Testing the harmonic approximation for a quadratic-plus-cubic potential in two dimensions

A particle in two dimensions has H = −∇² + V with V = 4r³ + r²/4 (ħ²/2m = 1). E₀ is its lowest energy with angular momentum ℓ = 1. Let C be the estimate of E₀ from the harmonic approximation at the minimum of V. Prove or refute the claim E₀ ≥ C.

Bounds are rounded outwards (lower ones down, upper ones up). Gaps and percentages come from the rounded numbers as printed.

Writing ψ = re^(iθ)f(r) makes f a radial function in 4 dimensions, with ∇²f = f″ + 3f′/r and weight r³.

V is least at r = 0, where V ≈ (1/4)r², a 4-dimensional oscillator. So C = 4(1/2) = 2.

For real W(r), integrating ‖f′ + Wf‖² by parts gives H = A†A + U, with A = d/dr + W and U = V + div W − W², where div W = W′ + 3W/r (it is enough to treat f that vanish near r = 0). As A†A ≥ 0, E₀ ≥ inf U, and a number lies under U if the difference can be written with no negative term. With W = ar, U = 4r³ + (1/4 − a²)r² + 4a, and inf U is largest near a = 2.39. For W = 5r/2,
  div W = 10 and W² = 25r²/4
  U = 4r³ − 6r² + 10
  U − 8 = 4r³ − 6r² + 2 = (r − 1)²(4r + 2) ≥ 0
so E₀ ≥ 8. That exceeds C, so the claim is true here.

Upper bound. The mean energy of any trial state is at least E₀. The state f = e^(−a²r²/2) has ⟨rⁿ⁺²⟩/⟨rⁿ⟩ = (n + 4)/(2a²) and ⟨r⟩ = 3√π/(4a), and kinetic energy 2a². So ⟨H⟩ = 2a² + 15√π/(2a³) + 1/(2a²), which has a minimum near a = 1.60, and a = 8/5 gives E₀ ≤ 128/25 + 1875√π/1024 + 25/128 < 8.561.

So 8.000 ≤ E₀ ≤ 8.561, a gap of 6.6% of the height above the bottom of the well. Numerically (uncertified) E₀ ≈ 8.5388. On the same scale the lower bound misses it by 6.3%, and the upper by 0.26%. C = 2 lies below the numerical E₀ by 77% of that scale.